Enclosing the natural occupation numbers of allyl alcohol

Allyl alcohol, C₃H₆O, has the SMILES C=CCO, whose order numbers its heavy atoms. The conformer taken has these (x, y, z) in Å: C1 (−0.17, −0.15, −1.55), C2 (0.51, −0.12, −0.40), C3 (0, 0.51, 0.87), O4 (−0.03, −0.43, 1.95), H on C1 (−1.16, 0.30, −1.64), H on C1 (0.23, −0.62, −2.45), H on C2 (1.49, −0.59, −0.33), H on C3 (−0.98, 0.96, 0.70), H on C3 (0.68, 1.30, 1.20), H on O4 (−0.58, −1.17, 1.66). Ĥ is the Coulomb Hamiltonian of 22 electrons (10 more are frozen) in 13 orbitals: 6a² 7a² 8a² 9a² 10a² 11a² 12a² 13a² 14a² 15a² 16a² of Hartree–Fock (RHF) in cc-pVDZ, and the lowest 2 of the 10 virtual combinations closest to the STO-3G space. Its rounded integrals define a finite-basis problem, not the continuum one. Energies are in mEh, with totals counted from E(RHF) = −191.938 Eh. The Fock levels are 6a −1062 (38% on C2), 7a −918 (30% on C3), 8a −773 (38% on H), 9a −694 (32% on O4), 10a −619 (24% on C1), 11a −610 (34% on H), 12a −596 (42% on O4), 13a −527 (38% on H), 14a −490 (38% on O4), 15a −447 (57% on O4), 16a −374 (49% on C1), 17a 273 (48% on C1) and 18a 527 (43% on H). Percentages are uncertified weights of orbitals on atoms (all H together) and, below, of vectors in excitations i → a of the RHF determinant (only the largest are listed).

ψ is the lowest of 2366 ¹A states (in C₁), and n₁ ≥ … ≥ n₁₃ are the eigenvalues of its spin-summed one-electron density matrix. Given sharp floors L under its energy and β under the next level, bound them from the energies E and occupations of trial states φ: Ritz vectors in the Hartree–Fock determinant's Krylov spaces. Bounds are rounded outwards. Widths are taken from the printed bounds; other table entries, intermediate steps and diagnostics use unrounded values.

As an exception, sums of occupations come from their rounded bounds. The margin (±) from Weyl's inequality is rounded up.

The second ¹A level (54% 15a → 17a), rounded down, is β = 386. A verified Cholesky factorization of Ĥ − β plus a rank-one term proves that only ψ lies below it (this step needs the whole matrix, and is not timed below). A converged Temple bound gives L ≈ −29.263. By Eckart, the angle between φ and ψ has sin²θ ≤ (E − L)/(β − L). Half of any orbital's occupation is a probability, sin²α, and no measurement separates two states by more than their angle, so α moves by at most θ. By min–max this holds for each n_k.

Krylov 4 lies 0.11466 above L, so θ ≤ arcsin √(0.11466/415.263) ≈ 0.01662. Its n₁₂ = 0.0619 has α = 0.1769, so ψ's lies between 2 sin²(0.1769 − θ) and 2 sin²(0.1769 + θ), in [0.050, 0.074]. Its n₁₁ = 1.9403 has α = 1.3972, so ψ's lies between 2 sin²(1.3972 − θ) and 2 sin²(1.3972 + θ), in [1.928, 1.952]. Weyl's inequality with the trace distance gives only n₁₂ = 0.0619 ± 0.0333. The last column divides by the uncertified true n₁₂ = 0.0633.
φ | dimension | ms to find φ | E − L | θ ≤ | true θ (uncertified) | n₁₁ of φ | of ψ | n₁₂ of φ | of ψ | width/n₁₂
RHF | 1 | <0.1 | 29.3 | 0.269 | 0.18 | 2 | [1.859, 2] | 0 | [0, 0.141] | 2.2
Krylov 2 | 2 | 8 | 6.41 | 0.125 | 0.083 | 1.9791 | [1.898, 2] | 0.0260 | [0, 0.112] | 1.8
Krylov 4 | 4 | 15 | 0.115 | 0.0167 | 0.0085 | 1.9403 | [1.928, 1.952] | 0.0619 | [0.050, 0.074] | 0.38
Krylov 6 | 6 | 21 | 0.00373 | 0.00300 | 0.0017 | 1.9388 | [1.9366, 1.9409] | 0.0632 | [0.0611, 0.0654] | 0.068
Krylov 8 | 8 | 27 | 0.000262 | 0.000795 | 0.00053 | 1.9387 | [1.9381, 1.9393] | 0.0633 | [0.0627, 0.0639] | 0.019

With Krylov 8's θ ≤ 0.000795, the largest occupations are:
occupation | φ's natural orbital | in φ | α | in ψ
n₁ | 43% 7a | 1.99995 | 1.56587 | [1.999934, 1.999966]
n₂ | 43% 15a | 1.99989 | 1.56330 | [1.999862, 1.999911]
n₃ | 24% 9a | 1.99984 | 1.56175 | [1.999806, 1.999864]
n₄ | 48% 14a | 1.99980 | 1.56081 | [1.999767, 1.999831]
n₅ | 26% 11a | 1.99971 | 1.55869 | [1.999667, 1.999745]
n₆ | 29% 6a | 1.99959 | 1.55648 | [1.999543, 1.999635]
n₇ | 22% 6a | 1.99941 | 1.55363 | [1.99935, 1.99947]
n₈ | 33% 15a | 1.99885 | 1.54680 | [1.99877, 1.99893]
n₉ | 38% 8a | 1.99855 | 1.54386 | [1.99846, 1.99864]
n₁₀ | 39% 12a | 1.99837 | 1.54229 | [1.99828, 1.99847]
n₁₁ | 95% 16a | 1.93871 | 1.39484 | [1.9381, 1.9393]

The weak occupations, from n₁₂ on and including those not shown, add up to [0.0666, 0.0682], while 22 less the others gives [0.0662, 0.0685]. Between 0.02 and 1.98, a common rule for choosing active orbitals, lie n₁₁ to n₁₂, and provably no others. Lowering L by 0.1 would widen n₁₂ to [0.052, 0.075], by 1 to [0.033, 0.103] and by 10 to [0.001, 0.214].

Varying C3–O4 (moving its two sides rigidly), with new orbitals, Krylov 8 gives:
C3–O4 | E − L | β − L | θ ≤ | n₁₁ of φ | of ψ | n₁₂ of φ | of ψ
1.20 Å | 0.000427 | 402 | 0.00104 | 1.9376 (16a) | [1.9368, 1.9384] | 0.0644 (17a) | [0.0636, 0.0651]
1.43 Å | 0.000262 | 415 | 0.000795 | 1.9387 (16a) | [1.9381, 1.9393] | 0.0633 (17a) | [0.0627, 0.0639]
1.70 Å | 0.00352 | 298 | 0.00344 | 1.9336 (16a) | [1.9311, 1.9361] | 0.0717 (17a) | [0.0692, 0.0744]
1.90 Å | 0.0114 | 202 | 0.00752 | 1.9101 (16a) | [1.903, 1.917] | 0.0978 (17a) | [0.091, 0.105]
2.30 Å | 0.0617 | 95 | 0.0255 | 1.7887 (16a) | [1.756, 1.819] | 0.2168 (17a) | [0.186, 0.250]